A quantum dot of 14 unit cubes in three layers

Layer 1:
· A ·
B C ·
D E ·

Layer 2:
· F ·
G H I
J K L

Layer 3:
· · ·
M · ·
N · ·

Layers are stacked along z, with x to the right and y up the page. Bound the lowest eigenvalue λ of the continuum −∇² in the union of A to N, with ψ = 0 on its surface. Is the seven-point finite-difference eigenvalue a bound here?

Bounds are rounded outwards (lower ones down, upper ones up). Gaps come from the printed bounds.

Enlarging the dot lowers λ, so the enclosing 3×3×3 box gives λ ≥ π²(1/9 + 1/9 + 1/9) ≥ 3.289. The ball of the same volume 14, with a radius just under 1.4952, lies lower too (Faber–Krahn), so λ ≥ π²/1.4952² ≥ 4.414. Along a wall-to-wall chord of length ℓ, the kinetic energy is at least π²/ℓ² per unit probability. Summed over the axis-parallel chords through a point, 1/ℓ² is 1/9 + 1/9 + 1/4 = 17/36 in G, H, J and K; 1/9 + 1/4 + 1/4 = 11/18 in B, C, D and E; 1/9 + 1/4 + 1 = 49/36 in A, F, I, L, M and N. So λ ≥ 17π²/36 ≥ 4.660.

A plane section, which costs at least its own lowest level (certified separately), can replace two of the chords. Each cube then pays for its section and for the chord normal to it.

normal | sections and their lower bounds | a cheapest cube | λ ≥
x | ACEFHK, BDGJMN 3.56; IL 12.33 | G: 3.56 + π²/9 | 4.65
y | BCGHIM, DEJKLN 4.47; AF 12.33 | C: 4.47 + π²/9 | 5.56
z | FGHIJKL 3.26; ABCDE 4.69; MN 12.33 | G: 3.26 + π²/9 | 4.35

The inscribed 2×2×2 box BCDEGHJK gives λ ≤ 3π²/4 ≤ 7.403. A better trial state mixes the normalized ground states of four boxes, each extended by zero: u₁ on BCDEGHJK (2×2×2, level 7.403), u₂ on ACEFHK (1×3×2, level 13.44), u₃ on BDGJMN (1×2×3, level 13.44) and u₄ on GHIJKL (3×2×1, level 13.44). Where they overlap, (∫uᵢuⱼ, ∫∇uᵢ·∇uⱼ) is (0.486, 2.94) for u₁u₂, u₁u₃ and u₁u₄; (0.348, 1.63) for u₂u₄; (0.256, 1.20) for u₃u₄. These are rounded to the safe side, and ψ = 10u₁ + u₂ + u₃ + u₄ has ∫ψ² ≥ 133.368 and ∫|∇ψ|² ≤ 962.68, so λ ≤ 7.219.

Hersch's method gives each shared face its own number p, and adds p∫ψ² over that face to the energy on one side and −p∫ψ² on the other, which changes nothing in total. Each cube then separates into intervals with these Robin coefficients at their ends (∞ at walls), and λ is at least the lowest cube's level. The table gives each interval's two coefficients and its ground state, with rounded constants and coordinates measured within the cube, and adds up the exact levels, each rounded down.

cube | x ends: ground state | y | z | level ≥
A | (∞, ∞): sin(πx) | (−2.4, ∞): sinh(2.36(1−y)) | (∞, −0.2): sin(1.43z) | 9.86 − 5.56 + 2.05 = 6.35
B | (∞, −0.5): sin(1.17x) | (0.2, ∞): sin(1.69(1−y)) | (∞, −0.1): sin(1.50z) | 1.35 + 2.85 + 2.26 = 6.46
C | (0.5, ∞): sin(1.84(1−x)) | (0.1, 2.4): sin(1.19(1−y) + 0.46) | (∞, −0.4): sin(1.26z) | 3.37 + 1.42 + 1.59 = 6.38
D | (∞, −0.2): sin(1.43x) | (∞, −0.2): sin(1.43y) | (∞, −0.1): sin(1.50z) | 2.05 + 2.05 + 2.26 = 6.36
E | (0.2, ∞): sin(1.69(1−x)) | (∞, −0.1): sin(1.50y) | (∞, −0.5): sin(1.17z) | 2.85 + 2.26 + 1.35 = 6.46
F | (∞, ∞): sin(πx) | (−2.5, ∞): sinh(2.46(1−y)) | (0.2, ∞): sin(1.69(1−z)) | 9.86 − 6.08 + 2.85 = 6.63
G | (∞, −0.2): sin(1.43x) | (0.2, ∞): sin(1.69(1−y)) | (0.1, 2.5): sin(1.20(1−z) + 0.45) | 2.05 + 2.85 + 1.45 = 6.35
H | (0.2, 2.6): sin(1.27(1−x) + 0.45) | (0.2, 2.5): sin(1.26(1−y) + 0.47) | (0.4, ∞): sin(1.79(1−z)) | 1.61 + 1.58 + 3.20 = 6.39
I | (−2.6, ∞): sinh(2.57(1−x)) | (0.4, ∞): sin(1.79(1−y)) | (∞, ∞): sin(πz) | −6.61 + 3.20 + 9.86 = 6.45
J | (∞, 0.2): sin(1.69x) | (∞, −0.2): sin(1.43y) | (0.1, 2.4): sin(1.19(1−z) + 0.46) | 2.85 + 2.05 + 1.42 = 6.32
K | (−0.2, 2.3): sin(0.969(1−x) + 0.40) | (∞, −0.2): sin(1.43y) | (0.5, ∞): sin(1.84(1−z)) | 0.93 + 2.05 + 3.37 = 6.35
L | (−2.3, ∞): sinh(2.25(1−x)) | (∞, −0.4): sin(1.26y) | (∞, ∞): sin(πz) | −5.06 + 1.59 + 9.86 = 6.39
M | (∞, ∞): sin(πx) | (0.1, ∞): sin(1.63(1−y)) | (−2.5, ∞): sinh(2.46(1−z)) | 9.86 + 2.66 − 6.08 = 6.44
N | (∞, ∞): sin(πx) | (∞, −0.1): sin(1.50y) | (−2.4, ∞): sinh(2.36(1−z)) | 9.86 + 2.26 − 5.56 = 6.56

Hence λ ≥ 6.32, set by J, which beats the planes' 5.56. Subdividing tightens this. Each row below uses the optimal p on its grid for the lower bound, and Rayleigh–Ritz with piecewise triquadratic functions for the upper one. Graded parts grow as 1:3:5 from both ends.

parts per side | numbers p | functions | lower | upper | gap/upper | time
1 | 21 | 45 | 6.39 | 6.86 | 6.9% | 9 ms
2 equal | 252 | 595 | 6.51 | 6.76 | 3.7% | 40 ms
4 equal | 2352 | 5895 | 6.61 | 6.74 | 1.9% | 0.7 s
4 graded | 2352 | 5895 | 6.645 | 6.727 | 1.2% | 0.7 s
6 graded | 8316 | 21275 | 6.680 | 6.722 | 0.62% | 7.1 s

On a box, the seven-point Laplacian always underestimates λ. On this region it gives, in floating point:

spacing | inner points | eigenvalue | verdict
1/2 | 45 | 6.687 | inside the enclosure
1/3 | 215 | 6.764 | too high
1/4 | 595 | 6.774 | too high
1/6 | 2321 | 6.766 | too high
1/8 | 5895 | 6.756 | too high

So it is not a lower bound here.